Bose–Hubbard model on the chain at filling 1

Each site of the infinite chain holds any number of bosons, n = b†b. A site has 2 neighbours.
H = −Σ_⟨ij⟩ K_ij + Σ u_i, with K_ij = b_i†b_j + h.c. and u = 3n(n − 1).
Bound e, the lowest energy per site at mean density ⟨n⟩ = 1.

Bounds and percentage ranges are rounded outwards (lower ends down, upper ends up). Gaps and other percentages come from the printed numbers.

Anderson's bound writes H as a sum of overlapping cluster Hamiltonians h, each at least its lowest level. Single bonds need no chemical potential here. Each h conserves N = Σ n, so small N can be diagonalized (levels at or near the minimum are rounded down, to certified floors). For the tail of large N, h is bounded by a sum of one-site floors, since ±K_ij ≤ n_i + n_j.
A bond has h = −K₁₂ + ½(u₁ + u₂). On |1, 1⟩, |2, 0⟩ (symmetrized) it is [0, −2; −2, 3]. For N = 0…2 the lowest levels are 0, −1.0001, −1.0001. For whole n the floor is 1.5n² − 2.5n ≥ 2n − 3 on each end, so h ≥ 2N − 6, which is at least 0 from N = 3 on. So e ≥ −1.0001 ≥ −1.001.

For the star of bonds around a site, let h be 0.71u − 1.33n at the centre, plus the mean of 0.29u + 0.08n − K over its 2 neighbours. For N = 0…5 the lowest levels are 0, −1.629, −1.982, −2.0389, −1.622, −0.845. For whole n the floor is 2.13n² − 4.46n ≥ n − 3.33 on the centre and 0.435n² − 0.895n ≥ n − 2.05 on each of 2 tips, so h ≥ N − 7.43, which is at least −1.43 from N = 6 on. The stars add up to H with u replaced by u − 1.25n, so e ≥ 1.25 − 2.0389 ≥ −0.789.

Trial states bound e from above. The best Gutzwiller product of one-site states that was found has probabilities P(0), P(1), … ≈ 0.142, 0.721, 0.133, 0.004, <0.001, … with |⟨b⟩| = 0.80. From its unrounded amplitudes, on-site energy 0.8772 and hopping −1.2798 give e ≤ −0.402. Products of clusters of 2 sites, holding 1/2 of the bonds, give −0.479. A pair gas starts from n = 1 everywhere, with energy 0. Exciting a bond to (|2, 0⟩ + |0, 2⟩)/√2 costs Δ = 6, with matrix element τ = 2. Let ψ be the square root of a distribution that excites disjoint bonds with weight y² each, y = 0.27. As ψ ≥ 0 and no off-diagonal element of H is positive, other hops can be dropped, and a bond that is excited with probability w adds at most w(Δ − 2τ/y). The monomer–dimer recursion gives w ≥ 0.06004. With 1 bond per site that adds at most −0.529, so e ≤ −0.529. Matrix-product states of bond dimension 2, 4, 8 and 12 give −0.553, −0.640, −0.644 and −0.644.

In the table, a cluster's bonds first have equal weights within a class, each with its share of its ends. Then each u, n and bond gets its own weight. The chemical potential is optimized for every entry. Sectors up to the listed N are certified one by one, on symmetric states, which hold the lowest level by Perron–Frobenius. An asterisk means that the tail's floor is reached, so a higher N could do better. Gaps from the reweighted bounds to −0.644 are relative to T = 1.24, the size of the hopping energy in the matrix-product state.
clusters | sites | N ≤ | states in the largest sector | e ≥ (equal) | e ≥ (reweighted) | gap | seconds
bonds | 2 | 24 | 13 | −1.001 | −1.001 | 29% | 0.05
stars | 3 | 6 | 16 | −0.813 | −0.789 | 12% | 0.06
4 consecutive sites | 4 | 8 | 85 | −0.755 | −0.719 | 6.0% | 0.09
5 consecutive sites | 5 | 11 | 693 | −0.728 | −0.687 | 3.5% | 0.7
6 consecutive sites | 6 | 17 | 13167 | −0.711 | −0.672 | 2.3% | 5
7 consecutive sites | 7 | 19 | 88660 | −0.700 | −0.663 | 1.5% | 66
8 consecutive sites | 8 | 17 | 173052 | −0.692 | −0.658* | 1.1% | 100

For the 8 consecutive sites, leaving the weights of n, of u or of the bonds unoptimized gives −0.675, −0.688 or −0.684. With all weights free, also making equivalent sites agree on every P(n) up to n = 4 gives −0.657. Thus −0.657 ≤ e ≤ −0.644, and the Gutzwiller bound is too high by 19% to 21% of T.

With the hopping scaled by s, using reweighted 5 consecutive sites:
s | e ≥ | Gutzwiller e ≤ | its largest |⟨b⟩|
1/4 | −0.042 (limited by the tail) | 0.000 | 0
1/2 | −0.170 (limited by the tail) | 0.000 | 0
3/4 | −0.387 (limited by the tail) | −0.124 | 0.67
5/4 | −1.049 | −0.749 | 0.86
3/2 | −1.448 | −1.133 | 0.89
2 | −2.309 | −1.967 | 0.93
As e is concave in s, the true hopping energy at s = 1 is at least (−1.448 + 0.644)/0.5 = −1.608 and at most (−0.644 + 0.387)/0.25 = −1.028.